Bounds on the magnetization of the periodic Anderson model on the dimerized chain at n = 2

Spin-½ electrons move on an infinite one-dimensional lattice with sites A and B in each cell. Each site i also has a second orbital, labelled i′. Each cell's bonds, with the far end's cell offset in brackets, are of two types:
  α (strong): A–B, with t = 1
  β (weak): B–A(1), with t = 0.5
Each site has two bonds.

  H = −Σ_bonds t T_ij + Σ_sites [U₂ d_i′ + ε′ n_i′ − v T_ii′],

with T_ij = Σ_σ (c†_iσ c_jσ + h.c.), n_i = n_i↑ + n_i↓ and d_i = n_i↑ n_i↓. Here U₂ = 8, ε′ = −2 and v = 0.5. There are n = 2 electrons per site, or 4 per cell. Let m be twice the total Sᶻ per site, and e(m) the lowest energy per site at that m. How large can m be in a ground state, with and without a field term −b m?

Bounds are rounded outwards (lower ones down, upper ones up), and the lines' intercepts down. Percentages come from the printed numbers, and the percentage of saturation is rounded up.

Lower bounds come from Anderson's argument. In a symmetry-averaged state equivalent terms have equal means, so one cell of H − μ Σ (n_i + n_i′) − 2bSᶻ has the same mean as any cluster operator h with the same total coefficient for each type of term. That mean is at least the lowest level of h over all particle numbers, or the sum of these if several clusters share h. All sites are equivalent. The coefficients are optimized on the sites A0 B0 (I) and B0 A1 (II), and then on A0 B0 A1, there with T_ij and S_i·S_j allowed on further pairs (S_i the spin at i), in 1 s a point. Sites are named by position, so B1 is site B of cell 1. Upper bounds are from matrix-product states of bond dimension up to 56. The gap between the two is given relative to the energy 0.831 that the lowest trial state gains over uncorrelated sites, filled at random so as to minimize just the on-site terms. These have energy −2.297.

At m = 1/2, with sites numbered from 1 as listed, the coefficients on two sites, at μ = 0 and b = 0.003, round to
  h on I = −0.664(T_11′ + T_22′)/2 − T_12 + 10.597(d_1′ + d_2′)/2 − 2.323(n_1′ + n_2′)/2 + 0.322(n_1 + n_2)/2 − 0.008(Sᶻ_1 + Sᶻ_2)/2 − 0.008(Sᶻ_1′ + Sᶻ_2′)/2.
  h on II = −0.336(T_11′ + T_22′)/2 − 0.5 T_12 + 5.403(d_1′ + d_2′)/2 − 1.677(n_1′ + n_2′)/2 − 0.322(n_1 + n_2)/2 − 0.004(Sᶻ_1 + Sᶻ_2)/2 − 0.004(Sᶻ_1′ + Sᶻ_2′)/2.
With 0, 1, 2, … electrons the lowest levels are about 0.00, −1.37, −2.64, −3.51, −4.075, −2.99, −1.74, 2.42, 6.59 on I; 0.00, −0.94, −1.83, −2.51, −3.036, −2.73, −2.35, −0.48, 1.40 on II. The proved minima give e ≥ [−4.0751 − 3.0364 + 0.003]/2 ≥ −3.555.

At m = 5/3, the coefficients on two sites, at μ = 0.018 and b = 1.552, round to
  h on I = −0.499(T_11′ + T_22′)/2 − T_12 + 7.99(d_1′ + d_2′)/2 − 2.015(n_1′ + n_2′)/2 − 0.017(n_1 + n_2)/2 − 4.104(Sᶻ_1 + Sᶻ_2)/2 − 3.093(Sᶻ_1′ + Sᶻ_2′)/2.
  h on II = −0.501(T_11′ + T_22′)/2 − 0.5 T_12 + 8.01(d_1′ + d_2′)/2 − 2.021(n_1′ + n_2′)/2 − 0.019(n_1 + n_2)/2 − 2.104(Sᶻ_1 + Sᶻ_2)/2 − 3.115(Sᶻ_1′ + Sᶻ_2′)/2.
The levels are about 0.00, −2.19, −4.00, −5.631, −5.631, −5.630, −3.65, 0.13, 3.93 on I; 0.00, −1.86, −3.69, −4.649, −4.650, −4.650, −3.66, 0.13, 3.93 on II. The proved minima give e ≥ [−5.6310 − 4.6499 + 0.018 × 4 + 1.552 × 10/3]/2 ≥ −2.518.

The table's other lower bounds, including all those on 3 sites, come from separate certificates that are not shown. Unless stated otherwise, what follows uses the better lower bound in each row. Full polarization is m = 2. Each certificate holds at every m, as a line of slope b below e(m).
m | lower bound, 2 sites | lower bound, 3 sites | upper bound | gap | the better bound's line
0 | −3.556 | −3.183 | −3.128 | 6.6% | −3.183
1/2 | −3.555 | −3.182 | −3.125 | 6.9% | −3.184 + 0.003m
1 | −3.553 | −3.178 | −3.122 | 6.7% | −3.271 + 0.093m
4/3 | −3.035 | −3.035 | −2.886 | 18% | −5.105 + 1.552m
3/2 | −2.777 | −2.777 | −2.710 | 8.1% | −5.105 + 1.552m
5/3 | −2.518 | −2.518 | −2.497 | 2.5% | −5.105 + 1.552m
The fully polarized state is a single product state, with e(2) = −2 exactly.

Without a field, no line may lie above a trial energy at the ground state's m. Here the state with m = 0 reaches −3.128, so m ≤ (−3.128 + 5.105)/1.552 ≤ 1.28. That is 64% of saturation at most. By convexity and spin reversal e(0) is the minimum, so full polarization costs at least −2.000 + 3.128 = 1.128 and at most −2.000 + 3.183 = 1.183 per site. To beat the state with m = 5/3, saturation needs b ≥ (−2.000 + 2.497)/(1/3) ≥ 1.491.

In a field, m minimizes e − bm. A line a + sm and a trial value Φ of e − bm then require a + (s − b)m ≤ Φ.
  At b = 0.3 the state with m = 1 reaches −3.422, so m ≥ (−3.422 + 3.184)/(0.003 − 0.3) ≥ 0.80 and m ≤ (−3.422 + 5.105)/(1.552 − 0.3) ≤ 1.35.
  At b = 0.6 the state with m = 1 reaches −3.722, so m ≥ (−3.722 + 3.184)/(0.003 − 0.6) ≥ 0.90 and m ≤ (−3.722 + 5.105)/(1.552 − 0.6) ≤ 1.46.
  At b = 0.9 the state with m = 4/3 reaches −4.086, so m ≥ (−4.086 + 3.271)/(0.093 − 0.9) ≥ 1.00 and m ≤ (−4.086 + 5.105)/(1.552 − 0.9) ≤ 1.57.
  At b = 1.2 the state with m = 3/2 reaches −4.510, so m ≥ (−4.510 + 3.271)/(0.093 − 1.2) ≥ 1.11 and m ≤ (−4.510 + 5.105)/(1.552 − 1.2) ≤ 1.70.

Convexity also brackets the field that holds a given m between chords (lower limits under 0.01 are left out):
  m = 1/2: b ≤ (−3.122 + 3.182)/0.5 ≤ 0.12
  m = 1: b ≤ (−2.886 + 3.178)/(1/3) ≤ 0.88
  m = 4/3: b ≥ (−3.035 + 3.122)/(1/3) ≥ 0.26 and b ≤ (−2.000 + 3.035)/(2/3) ≤ 1.56
  m = 3/2: b ≥ (−2.777 + 3.122)/0.5 ≥ 0.69 and b ≤ (−2.000 + 2.777)/0.5 ≤ 1.56
  m = 5/3: b ≥ (−2.518 + 2.710)/(1/6) ≥ 1.15 and b ≤ (−2.000 + 2.518)/(1/3) ≤ 1.56